An electron outside a charged metal sphere

The sphere has radius a = 60 and charge 2, and the electron has ℓ = 4. At height z, with the centrifugal term included, v = 0.25/z − 0.25/(z + 120) − 40/(z + 60)² + 2/(z + 60). In atomic units H = −½ d²/dz² + V on the continuum z > 0, with a hard wall at 0 and V = −v. Enclose E, the second level.

Bounds are rounded outwards (lower ones down, upper ones up). Gaps come from the printed numbers.

Near 0, v ≈ 0.25/z + 29/1440, and far out v ≈ 2/(z + 60) − 10/(z + 60)² + 108000/(z + 60)⁴.

Some values, each from the unrounded v:
z | z·v | V
0.6 | 0.262 | −0.437
2 | 0.290 | −0.145
5 | 0.347 | −0.0693
10 | 0.435 | −0.0435
20 | 0.589 | −0.0295
30 | 0.719 | −0.0240
50 | 0.920 | −0.0184
100 | 1.23 | −0.0123

Temple's E ≥ ⟨H⟩ − variance/(ρ − ⟨H⟩) needs a floor ρ under all but two levels. Counting nodes in a staircase below V gives ρ = −0.01779.

Lehmann's and Ritz's bounds from z (1 + (α − 0.25)z)exp(−αz), with a geometric sequence of α chosen afresh in each row. The moments (uncertified) are Ritz's, and the variance is that of the mixture with the highest Temple bound. Gaps are relative to the binding at the best upper bound.
functions | first α | ratio | ⟨z⟩ | ⟨v⟩ | variance | lower | upper | gap/binding | seconds, given the α
2 | 0.15 | 1.2 | 21.6 | 0.0345 | 9.0e-8 | −0.024518 | −0.024504 | 5.7e-4 | 0.02
3 | 0.12 | 1.2 | 21.1 | 0.0351 | 6.4e-8 | −0.0245157 | −0.0245136 | 8.6e-5 | 0.02
4 | 0.08 | 1.3 | 21.1 | 0.0350 | 1.5e-8 | −0.0245153 | −0.0245138 | 6.1e-5 | 0.02
6 | 0.09 | 1.3 | 21.0 | 0.0350 | 1.1e-10 | −0.024514326 | −0.024514313 | 5.3e-7 | 0.03

So −0.024514326 ≤ E ≤ −0.024514313. Half of the variance comes from z < 37 with two functions, and from z < 37 with 6. The state is bound by about 667 meV, 1.1 nm above the wall on average.

Some low levels:
level | lower | upper
1 | −0.050403 | −0.050402
2 | −0.024515 | −0.024514
3 | −0.017558 | −0.017557
4 | −0.013863 | −0.013862